The anatomy of a DQG certificate for H₂SiN with Si–N at 2.8 Å, (9e, 9o)

The model geometry is planar C2v, with these bond lengths in Å: Si–N 1.65; each Si–H 1.49. Angle: H1–Si–H2 115°. From there Si–N is set to 2.8 Å, the pieces moving rigidly. H is the Coulomb Hamiltonian of 9 electrons in the 9 natural orbitals of a ²B₂ CASSCF/cc-pVDZ solution, with 7 inner orbitals (5 a₁, 1 b₁, 1 b₂) kept full. This finite model is defined by its integrals in double precision, and its lower bounds say nothing about the continuum.

Orbitals (C2v labels; main atomic weights):
1 (a₁): σ(Si–H); Si 3s 48%, H 1s 45%
2 (b₂): σ(Si–H); H 1s 58%, Si 3p 41%
3 (a₁): σ(Si–N); N 2p 52%, Si 3p 31%
4 (b₁): π(Si–N); N 2p 53%, Si 3p 47%
5 (b₂): N 2p
6 (b₁): π*(Si–N); Si 3p 53%, N 2p 47%
7 (a₁): σ*(Si–N); N 2p 47%, Si 3p 29%
8 (a₁): σ*(Si–H); H 1s 44%, Si 3p 31%
9 (b₂): σ*(Si–H); Si 3p 55%, H 1s 41%

The determinant Φ with occupations |222210000⟩ and unpaired spins up lies at −344.1415 hartree. E is H's lowest doublet eigenvalue, in millihartree (mEh) from there, and −E will be called the correlation energy. Which spin and symmetry blocks of the D, Q and G conditions carry the lower bound, and which squares hold its slack?

Energy bounds are rounded outwards (lower ones down, upper ones up). The gaps and percentages that follow come from the printed numbers, except the channels' shares in Φ and Ψ, which are rounded to add up to 100%.

⟨H⟩ is linear in the one- and two-electron density matrices (the moments), so its minimum under conditions that every state obeys is a lower bound, here certified in interval arithmetic. The minimizing moments are called the optimum. With annihilators a, occupations n = a†a and their total N, ⟨B†B⟩ ≥ 0 for any linear combination B of monomials aa (D), a†a† (Q) or a†a (G). For aaa (T1) or a†aa (T2), the three-electron terms cancel in ⟨B†B + BB†⟩ ≥ 0. T2′ is ⟨B†B + CC†⟩ ≥ 0, where C is of type a†aa and B adds single annihilators to it. The moments are averaged over the doublet (Φ's and Ψ's below, too), and obey the sum rules ⟨S²⟩ = 3/4 and ⟨X(N − 9)⟩ = 0 for X = 1 or a†a. So the 9 electrons form 12 singlet and 24 triplet pairs, as do the 9 holes. The singlet operators are P(p,q) = (a_p↑a_q↓ + a_q↑a_p↓)/√2, P(p,p) = a_p↑a_p↓ and C(p,q) = (a†_p↑a_q↑ + a†_p↓a_q↓)/√2, and the triplets are represented by R(p,q) = a_p↑a_q↑ and M(p,q) = a†_p↑a_q↓. Each condition thus splits into a singlet and a triplet channel, which are matrices with a row for each operator.

Full CI (2,252 ²B₂ functions) gives a state Ψ with the leading weights |222210000⟩ 0.326, |222012000⟩ 0.168, |222111000⟩ 0.143, |221111100⟩ 0.101, |220210200⟩ 0.063, |221210100⟩ 0.055 and occupations 1.981, 1.970, 1.507, 1.198, 1.000, 0.802, 0.497, 0.026, 0.019. With such a weight, Φ may lie well above the Hartree–Fock determinant, which would make relative gaps look smaller. Ψ proves E ≤ −296.949 and is numerically exact, so a lower bound's gap to that is its own slack. DQG gives E ≥ −319.9 in 0.7 s, a gap of 22.951 mEh, or 7.7% of the correlation energy.

The multipliers found write H − L = Σ w B†B, with L the bound and w ≥ 0 in mEh, up to the sum rules and the spin average. So in Φ the squares add up to −L = 319.9 mEh. These are the largest, with the leading terms of each normalized B (all such details are uncertified).
block | terms of B that annihilate Φ | its other terms | w | ⟨B†B⟩ in Φ | product
G singlet A₁ | 0.38 C(3,7) − 0.33 C(4,6) − 0.30 C(8,8) + … | 0.44 C(5,5) − 0.28 C(1,1) − 0.28 C(6,4) − 0.27 C(2,2) + 0.20 C(7,3) + … | 1370 | 0.12 | 164
G singlet A₁ | 0.60 C(2,9) − 0.28 C(3,8) + 0.28 C(1,8) + … | 0.18 C(3,3) + 0.17 C(6,4) − 0.16 C(7,3) − 0.15 C(2,2) − 0.10 C(5,5) + … | 374 | 0.067 | 25.1
D singlet A₁ | 0.67 P(4,6) + 0.53 P(6,6) − 0.24 P(9,9) + … | 0.42 P(4,4) + … | 59.0 | 0.18 | 10.6
G triplet A₁ | 0.73 M(1,8) + 0.61 M(2,9) − 0.18 M(1,7) + … | −0.07 M(9,2) − 0.07 M(8,1) + 0.05 M(8,3) − 0.05 M(6,4) + 0.02 M(7,1) + … | 703 | 0.015 | 10.5
That is 66% of the sum.

In Ψ they add up to the gap, and the bound would be exact if every B annihilated Ψ. These are the largest there.
block | terms of B that annihilate Φ | its other terms | w | ⟨B†B⟩ in Ψ | product
G triplet A₁ | 0.71 M(3,3) − 0.34 M(7,8) + 0.34 M(4,4) + … | 0.07 M(5,5) + 0.04 M(7,3) − 0.03 M(6,4) + … | 72.2 | 0.048 | 3.47
G singlet B₁ | 0.46 C(1,6) + 0.39 C(6,8) + 0.38 C(1,4) + … | −0.18 C(7,4) + 0.08 C(6,3) + 0.07 C(6,1) + 0.06 C(8,4) | 141 | 0.011 | 1.55
G triplet A₁ | 0.73 M(1,8) + 0.61 M(2,9) − 0.18 M(1,7) + … | −0.07 M(9,2) − 0.07 M(8,1) + 0.05 M(8,3) − 0.05 M(6,4) + 0.02 M(7,1) + … | 703 | 0.0018 | 1.27
G triplet A₁ | 0.66 M(9,9) + 0.58 M(8,8) + 0.23 M(2,2) + … | 0.08 M(7,3) + 0.03 M(5,5) − 0.03 M(6,4) + … | 240 | 0.0046 | 1.10
That is 32% of the sum.

Each channel's share of those two sums, over all its squares before rounding, and the bound without it:
channel | rows | in Φ | in Ψ | E ≥ without it | factor on the gap
D singlet | 45 | 9% | 10% | −325.7 | ×1.25
D triplet | 36 | < 1% | 3% | −320.3 | ×1.02
Q singlet | 45 | 16% | 12% | −326.6 | ×1.29
Q triplet | 36 | < 1% | 1% | −319.9 | ×1.00
G singlet | 81 | 67% | 32% | −1898 | ×69.8
G triplet | 81 | 8% | 42% | −336.0 | ×1.70

Without the G singlet, the optimum violates G, for example on orbitals 4 [π(Si–N)] and 6 [π*(Si–N)]. Take B₁ = a†₆↓a₄↓ and B₂ = a†₄↑a₆↑.
rounded mean of | Ψ | optimum
B₁†B₁ = n₄↓(1−n₆↓) = n₄↓ − n₄↓n₆↓ | 0.504 | 0.131
B₂†B₂ = (1−n₄↑)n₆↑ = n₆↑ − n₄↑n₆↑ | 0.306 | 0.101
B₁†B₂ = a†₄↓a₆↓a†₄↑a₆↑ = a†₄↑a†₄↓a₆↓a₆↑ | −0.341 | −0.298
In the last column the cross term's size exceeds the Cauchy–Schwarz limit √(0.131×0.101) = 0.115. For B = B₁ + B₂, ⟨B†B⟩ = 0.131 + 0.101 − 2×0.298 = −0.364, against 0.128 in Ψ.

Without the G triplet, the optimum violates G, for example on orbitals 3 [σ(Si–N)] and 4 [π(Si–N)]. Take B₁ = a†₄↑a₄↓ and B₂ = a†₃↑a₃↓.
rounded mean of | Ψ | optimum
B₁†B₁ = (1−n₄↑)n₄↓ = n₄↓ − n₄↑n₄↓ | 0.144 | 0.119
B₂†B₂ = (1−n₃↑)n₃↓ = n₃↓ − n₃↑n₃↓ | 0.099 | 0.012
B₁†B₂ = a†₄↓a₄↑a†₃↑a₃↓ = a†₃↑a†₄↓a₄↑a₃↓ | −0.042 | −0.080
In the last column the cross term's size exceeds the Cauchy–Schwarz limit √(0.119×0.012) = 0.038. For B = B₁ + 2B₂, ⟨B†B⟩ = 0.119 + 4×0.012 − 4×0.080 = −0.153, against 0.372 in Ψ.

Without the Q singlet, the optimum violates Q, for example on orbitals 1 [σ(Si–H)] and 5 [N 2p]. Take B₁ = a†₁↑a†₁↓ and B₂ = a†₅↑a†₅↓.
rounded mean of | Ψ | optimum
B₁†B₁ = (1−n₁↑)(1−n₁↓) = 1 − n₁↑ − n₁↓ + n₁↑n₁↓ | 0.003 | 0.015
B₂†B₂ = (1−n₅↑)(1−n₅↓) = 1 − n₅↑ − n₅↓ + n₅↑n₅↓ | 0.000 | −0.007
B₁†B₂ = a₁↓a₁↑a†₅↑a†₅↓ = a†₅↑a†₅↓a₁↓a₁↑ | 0.000 | 0.041
The last column's −0.007 for B₂ is already impossible, and the cross term makes it worse. For B = B₁ − B₂, ⟨B†B⟩ = 0.015 − 0.007 − 2×0.041 = −0.074, against 0.003 in Ψ.

Without the D singlet, the optimum violates D, for example on orbitals 4 [π(Si–N)], 6 [π*(Si–N)] and 9 [σ*(Si–H)]. Take B₁ = a₆↓a₄↑, B₂ = a₆↑a₄↓ and B₃ = a₉↓a₉↑.
rounded mean of | Ψ | optimum
B₁†B₁ = n₄↑n₆↓ | 0.049 | 0.047
B₂†B₂ = n₄↓n₆↑ | 0.049 | 0.047
B₃†B₃ = n₉↑n₉↓ | 0.004 | 0.008
B₁†B₂ = a†₄↑a†₆↓a₆↑a₄↓ | 0.046 | 0.052
B₁†B₃ = a†₄↑a†₆↓a₉↓a₉↑ | 0.000 | −0.021
B₂†B₃ = a†₄↓a†₆↑a₉↓a₉↑ | 0.000 | 0.021
For B = B₁ − B₂ + B₃, the last column gives ⟨B†B⟩ = 0.047 + 0.047 + 0.008 − 2×0.052 − 2×0.021 − 2×0.021 = −0.086, against 0.010 in Ψ.

Dropping a single symmetry block of G gives these lower bounds, and factors on the gap.
symmetry | rows | singlet | triplet
A₁ | 29 | −1883 (×69.1) | −334.9 (×1.65)
A₂ | 12 | −320.2 (×1.01) | −319.9 (×1.00)
B₁ | 16 | −325.2 (×1.23) | −319.9 (×1.00)
B₂ | 24 | −328.3 (×1.37) | −323.2 (×1.14)

Adding three-index channels to DQG, one at a time:
added | rows | E ≥ | gap closed | seconds
T1 doublet | 240 | −305.65 | 62% | 1.3
T1 quartet | 84 | −317.7 | 9.6% | 0.9
T2′ doublet | 738 | −298.271 | 94% | 6.8
T2′ quartet | 324 | −309.05 | 47% | 1.5
all four | 1386 | −298.254 | 94% | 8.8